Proving the ground-state spin of a linear bridge between two t₂g⁴ ions as the crystal field varies

The cluster has eight orbitals and 12 electrons, with model parameters in eV:
- ion A: orbitals xz, yz and xy at ε = −4.5, with xz raised by 0.5; U = 3, J = 0.5
- ligand L: orbitals x and y at ε = −6; U = 4, J = 1.2
- ion B: orbitals xz, yz and xy at ε = −4.5; U = 3, J = 0.5
Each atom has Σ εᵢnᵢ + U Σ nᵢ↑nᵢ↓, plus Kanamori's (U − 5J/2)nᵢnⱼ − 2J Sᵢ·Sⱼ + J(c†ᵢ↑c†ᵢ↓cⱼ↓cⱼ↑ + h.c.) for each pair of its orbitals. The hopping −t Σσ (c†ᵢσ cⱼσ + h.c.) has t = 0.6 for A(xz)–L(x), A(yz)–L(y), B(xz)–L(x) and B(yz)–L(y).

Let H(λ) be this Hamiltonian with λ eV added to the levels of A(xy) and B(xy). E(S) is the finite model's lowest energy with 12 electrons and total spin S. Which spin is lowest at each point of 1.5 ≤ λ ≤ 3?

Lower bounds are rounded down, intervals where the spin is proved are rounded inwards, and those that contain a crossing outwards. Percentages come from the printed intervals.

Values on a grid prove nothing in between, but each E is a minimum of functions linear in λ, and so is concave. It therefore lies above the chord through any two lower bounds, between their points, and below the straight line ⟨H(λ)⟩ of any one trial state, whose slope is that state's occupation of the raised orbitals. The lower bounds below come from verified Cholesky factorizations (the numbers of multiplets are 336 for S = 0 and 378 for S = 1; 0.2 s in all), and the lines from the lowest state at each point, rounded upwards.

λ | E(0) ≥ | line above E(0) | E(1) ≥ | line above E(1) | other spins ≥
1.5 | −21.6730 | −24.6729 + 2.0001λ | −21.7233 | −23.3426 + 1.0796λ | −21.6750
1.8 | −21.2639 | −21.5172 + 0.1408λ | −21.4028 | −23.3083 + 1.0587λ | −21.0750
1.95 | −21.2443 | −21.4792 + 0.1206λ | −21.2446 | −23.2942 + 1.0512λ | −20.7750
3 | −21.1612 | −21.3175 + 0.0522λ | −20.1581 | −23.2289 + 1.0237λ | −18.6750

The lines above E(1) from λ = 1.5 and 1.8 meet at λ ≈ 1.64115, at a height of −21.5708. The nearest rival chord, under E(0), is at −21.4805 there and clears both ends too, so S = 1 on that whole interval. Between λ = 3 and 1.95, the chord under E(1) minus the line −21.3175 + 0.0522λ above E(0) goes from 1.0028 to −0.02889, which gives S = 0 from 3 down to 1.980. The points were chosen one at a time, each near the middle of a long stretch that was still open. Using every interval's chords and the lines from its two ends, they decide this much:

point added | proved | share of the range left open
1.5 and 3 | S = 1 on (1.5, 1.56); S = 0 on (1.99, 3) | 29%
1.8 | S = 1 on (1.5, 1.942); S = 0 on (1.956, 3) | 0.93%
1.95 | S = 1 on (1.5, 1.95006); S = 0 on (1.95063, 3) | 0.038%

The triplet and the singlet cross somewhere in 1.95006 ≤ λ ≤ 1.95063. At λ = 1.95 their lines' slopes are 1.0512 and 0.1206, so raising λ favours the singlet.